Local energies of the spin-(3/2, ½) XX chain with single-ion anisotropy

Each cell n ∈ ℤ has spins aₙ and bₙ of lengths 3/2 and ½ (ħ = 1), and

H = Σₙ [aˣₙbˣₙ + aʸₙbʸₙ + bˣₙaˣₙ₊₁ + bʸₙaʸₙ₊₁ − (aᶻₙ)²].

Bound the ground-state energy per cell, e, by Barta's inequality with Jastrow functions.

Bounds are rounded outwards (lower ones down, upper ones and ⟨H⟩ up), but values after ≈ are rounded to the nearest. Gaps come from the printed bounds.

Turning every aₙ by π about z leaves no positive off-diagonal element. The ground state is then nonnegative, so for any ψ > 0, e is an average of the local energy Hψ/ψ per cell over configurations, and at least its minimum. For spins of length s and z component m, put ψ = φ Π √binomial(2s, s + m). A step from m to m ± 1 then contributes s ∓ m in place of a square root. A pattern lists the sites in the order a₁, b₁, a₂, … and repeats. Single and double arrows are m = ±½ and ±3/2.

For φ = 1 the local energy is −2.25 on ⇑↑, −5.25 on ⇑↓, −1.25 on ↑↑, −3.75 on ⇑↑⇑↓ and −3.25 on ⇑↓↓↓, and a search of all patterns finds nothing lower than −5.25.

For φ = Πₙ u^((aᶻₙ)²), lowering aᶻₙ and raising bᶻₙ multiplies φ by u^(−2aᶻₙ + 1); lowering bᶻₙ and raising aᶻₙ₊₁, by u^(2aᶻₙ₊₁ + 1) (with the values before the move).

pattern | local energy | at u = 5/3
⇑↑ | −2.25 | −2.2500
⇑↓ | −2.25 − 3u⁻² | −3.3300
↑↑ | −0.25 − u² | −3.0278
⇑↑⇑↓ | −2.25 − 1.5u⁻² | −2.7900
⇑↓↓↓ | −1.25 − 1.5u⁻² − 0.5u² | −3.1789

Each piece of the local energy depends on at most two consecutive spins, so a configuration is a path through overlapping words, and the lowest is a cycle. The table shows a few, including the lowest from a search of them all, the pattern ⇑↓, so e ≥ −3.33.

For φ = Πₙ u^((aᶻₙ)²) v^(2 (aᶻₙbᶻₙ + bᶻₙaᶻₙ₊₁)), lowering aᶻₙ and raising bᶻₙ multiplies φ by u^(−2aᶻₙ + 1) v^(−2bᶻₙ₋₁ + 2aᶻₙ + 2aᶻₙ₊₁ − 1); lowering bᶻₙ and raising aᶻₙ₊₁, by u^(2aᶻₙ₊₁ + 1) v^(−2aᶻₙ − 2aᶻₙ₊₁ + 2bᶻₙ₊₁ − 1).

pattern | local energy | at u = 23/15, v = 23/25
⇑↑ | −2.25 | −2.2500
⇑↓ | −2.25 − 3u⁻²v⁶ | −3.0237
↑↑ | −0.25 − u²v⁻² | −3.0278
↑↓ | −0.25 − 2v² | −1.9428
⇑↑⇓↓ | −2.25 − 1.5u⁻²v⁻² | −3.0038

With words of four spins, the search finds no cycle below the pattern ↑↑, so e ≥ −109/36 ≈ −3.0278.

A matrix-product state of bond dimension 32 gives e ≤ −2.8900. Each row below optimizes one factor for every product of z components of its type and of even degree. Distances count places in the order above. The factors printed above were simplified, so a row of the same type can do better. A gap is the distance to −2.8900 as a fraction of that bound's depth below the infinite-temperature energy of −1.25.

products | factors | e ≥ | gap | some lowest patterns | ⟨H⟩ in ψ | time
one site | 1 | −3.25001 | 22% | ↑↑, ⇓↑ | −2.74999 | 0.01 s
pairs, distance ≤ 1 | 3 | −3.017 | 7.7% | ↑↑, ↓↓, ⇓↑ | −2.783 | 0.01 s
pairs, distance ≤ 2 | 5 | −3.007 | 7.1% | ↑↑, ↓↓, ⇓↑ | −2.783 | 0.02 s
pairs, distance ≤ 3 | 7 | −3.006 | 7.1% | ⇓↑, ⇑↑⇓↓, ⇑↓⇓↑ | −2.783 | 0.04 s
pairs, distance ≤ 4 | 9 | −3.006 | 7.1% | ⇓↑, ⇑↑⇓↓, ⇑↓⇓↑ | not computed | 0.4 s
degree ≤ 4, distance ≤ 2 | 13 | −2.931 | 2.5% | ⇑↓, ↑↑, ⇓↑ | −2.817 | 0.2 s
degree ≤ 4, distance ≤ 3 | 25 | −2.919 | 1.8% | ⇑↓, ↑↑, ⇓↑ | −2.819 | 2 s

So local energies and that state give −2.919 ≤ e ≤ −2.8900. The lower bound comes from the optimized factors of the row “degree ≤ 4, distance ≤ 3”, by a separate certificate that is not printed. For comparison, locally translation-invariant density matrices on six spins give e ≥ −2.8997 (0.5 s), a gap of 0.0097, which is 3.0 times narrower than the 0.0290 of local energies. Altogether, with those density matrices, −2.8997 ≤ e ≤ −2.8900.